Replacing the long-range repulsion in a C₁₁H₁₁ radical with one octagon by a short-range lower bound

The molecule is C₁₁H₁₁, with the SMILES [CH2]C1=CC=CC=CC(=C)C1=C. Its 11 carbons, numbered in that order, have one π orbital each, and the 11 bonds are 1–2–…–9, 10–11, 2–10 and 8–10. The Hamiltonian is H = −t Σ hᵢⱼ + U Σ nᵢ↑nᵢ↓ + Σ Vᵢⱼ(nᵢ − 1)(nⱼ − 1), where hᵢⱼ = Σσ (c†ᵢσ cⱼσ + h.c.) hops along a bond. Here t = 2.4 eV and U = 11.26 eV. The geometry is idealized as flat, with bonds of 1.4 Å, regular rings and radial bonds from the rings. The last sum has each pair of atoms once. At r Å apart, Vᵢⱼ is Ohno's form U/√(1 + (Ur/14.4)²) rounded to 0.01 eV, which at the shortest distances gives 7.59 eV at 1.40 Å, 5.42 eV at 2.33 Å and 5.17 eV at 2.472 Å.

E₀ is the lowest energy of this finite Pariser–Parr–Pople model with 11 π electrons. How much of the repulsion can a short-range model keep, while staying below it as an operator?

Bounds are rounded outwards (lower ones down, upper ones up), and the uniform repulsion W is rounded down. Errors come from the printed numbers.

Up to one-body terms the repulsion is ½Σᵢⱼ Vᵢⱼnᵢnⱼ, with Vᵢᵢ = U. Some of its rows are:
atom 1: 11.26, 7.59, 5.42, 3.67, 2.95, 2.76, 2.95, 3.67, 3.04, 5.42, 5.17
atom 2: 7.59, 11.26, 7.59, 4.99, 3.98, 3.72, 3.98, 4.99, 3.67, 7.59, 5.42
atom 3: 5.42, 7.59, 11.26, 7.59, 4.99, 3.98, 3.72, 3.98, 2.95, 4.99, 3.67
atom 4: 3.67, 4.99, 7.59, 11.26, 7.59, 4.99, 3.98, 3.72, 2.76, 3.98, 2.95
atom 5: 2.95, 3.98, 4.99, 7.59, 11.26, 7.59, 4.99, 3.98, 2.95, 3.72, 2.76
atom 10: 5.42, 7.59, 4.99, 3.98, 3.72, 3.98, 4.99, 7.59, 5.42, 11.26, 7.59

Put xᵢ = nᵢ − 1, so that Σxᵢ = 0; all eigenvalues below are on such neutral vectors. If V − W is positive semidefinite on them, dropping ½x·(V − W)x can only lower the energy. This is Onsager's argument, and it leaves the repulsion W and a one-body potential. The simpler model's ground state, tried in the full H, also gives an upper bound. A uniform on-site W can be as large as V's least eigenvalue, 1.661 eV, whose charge pattern is (0.12, −0.44, 0.27, −0.22, 0.20, −0.22, 0.27, −0.44, 0.12, 0.51, −0.18). With W = 1.66 eV, the dropped term's mean in H's numerical ground state is spread over V's eigenvectors as follows.

eigenvalue v | ⟨x²⟩ along it | ½(v − 1.66)⟨x²⟩
1.661 | 0.6833 | 0.0003
2.179 | 0.6438 | 0.167
2.265 | 0.6104 | 0.185
3.561 | 0.5070 | 0.482
4.026 | 0.4268 | 0.505
5.511 | 0.3624 | 0.698
6.632 | 0.2281 | 0.567
7.197 | 0.2019 | 0.559
15.277 | 0.0769 | 0.524
16.285 | 0.0822 | 0.601

A small semidefinite program then chooses, for each of three ranges, a W that is positive semidefinite on neutral vectors and makes that mean nearly least, and V − W ⪰ 0 is checked exactly after rounding. The table has one entry of each symmetry class where some W isn't 0.

atom or pair | V | W on-site | W up to one bond | W up to two bonds
1 | 11.26 | 5.50 | 4.78 | 6.73
2 | 11.26 | 0.34 | 3.11 | 5.04
3 | 11.26 | 3.13 | 4.15 | 7.27
4 | 11.26 | 1.07 | 4.96 | 6.09
5 | 11.26 | 2.45 | 4.42 | 6.96
10 | 11.26 | 1.68 | 4.83 | 3.59
11 | 11.26 | 2.07 | 4.62 | 3.37
1–2 | 7.59 | 0 | 0.72 | 2.35
2–3 | 7.59 | 0 | 0.79 | 2.95
2–10 | 7.59 | 0 | 1.28 | 1.45
3–4 | 7.59 | 0 | 1.65 | 3.23
4–5 | 7.59 | 0 | 1.50 | 3.04
10–11 | 7.59 | 0 | 1.57 | −0.04
1–3 | 5.42 | 0 | 0 | 1.85
1–10 | 5.42 | 0 | 0 | −0.04
2–4 | 4.99 | 0 | 0 | 0.31
2–8 | 4.99 | 0 | 0 | 0.44
2–11 | 5.42 | 0 | 0 | −0.33
3–5 | 4.99 | 0 | 0 | 1.09
3–10 | 4.99 | 0 | 0 | 0.55
4–6 | 4.99 | 0 | 0 | 0.39

Each interacting model's energy is certified by Barta's inequality in Lieb's cone of spin-reflection-positive states, in about 3.1 s. The best determinant found gives −21.317 eV, which is 1.464 eV above the last row's upper bound. Errors are measured from that bound, as shares of this correlation energy.

W | largest eigenvalue of V − W | dropped term's mean in H's state | Σ⟨nᵢ↑nᵢ↓⟩ in the simpler model | E₀ ≥ | E₀ ≤ | lower bound's error
none (Hartree) | 16.29 | 7.460 | 2.70 | −32.200 | −20.419 | 643%
uniform on-site | 14.63 | 4.288 | 2.39 | −27.977 | −21.541 | 355%
on-site | 14.31 | 3.232 | 2.21 | −26.676 | −21.858 | 266%
up to one bond | 9.67 | 1.438 | 2.07 | −24.396 | −22.551 | 110%
up to two bonds | 7.92 | 0.618 | 1.97 | −23.456 | −22.712 | 46%
all of V | 0.00 | 0.000 | 1.91 | −22.782 | −22.781 | –

Cutting V off in the fluctuations x, while keeping the one-body potential, isn't safe. Taking U alone or U and the bonds' Vᵢⱼ as W leaves least eigenvalues of −9.60 and −9.62 eV in V − W, and gives energies of about −13.152 and −28.525 eV, the first of which is above E₀.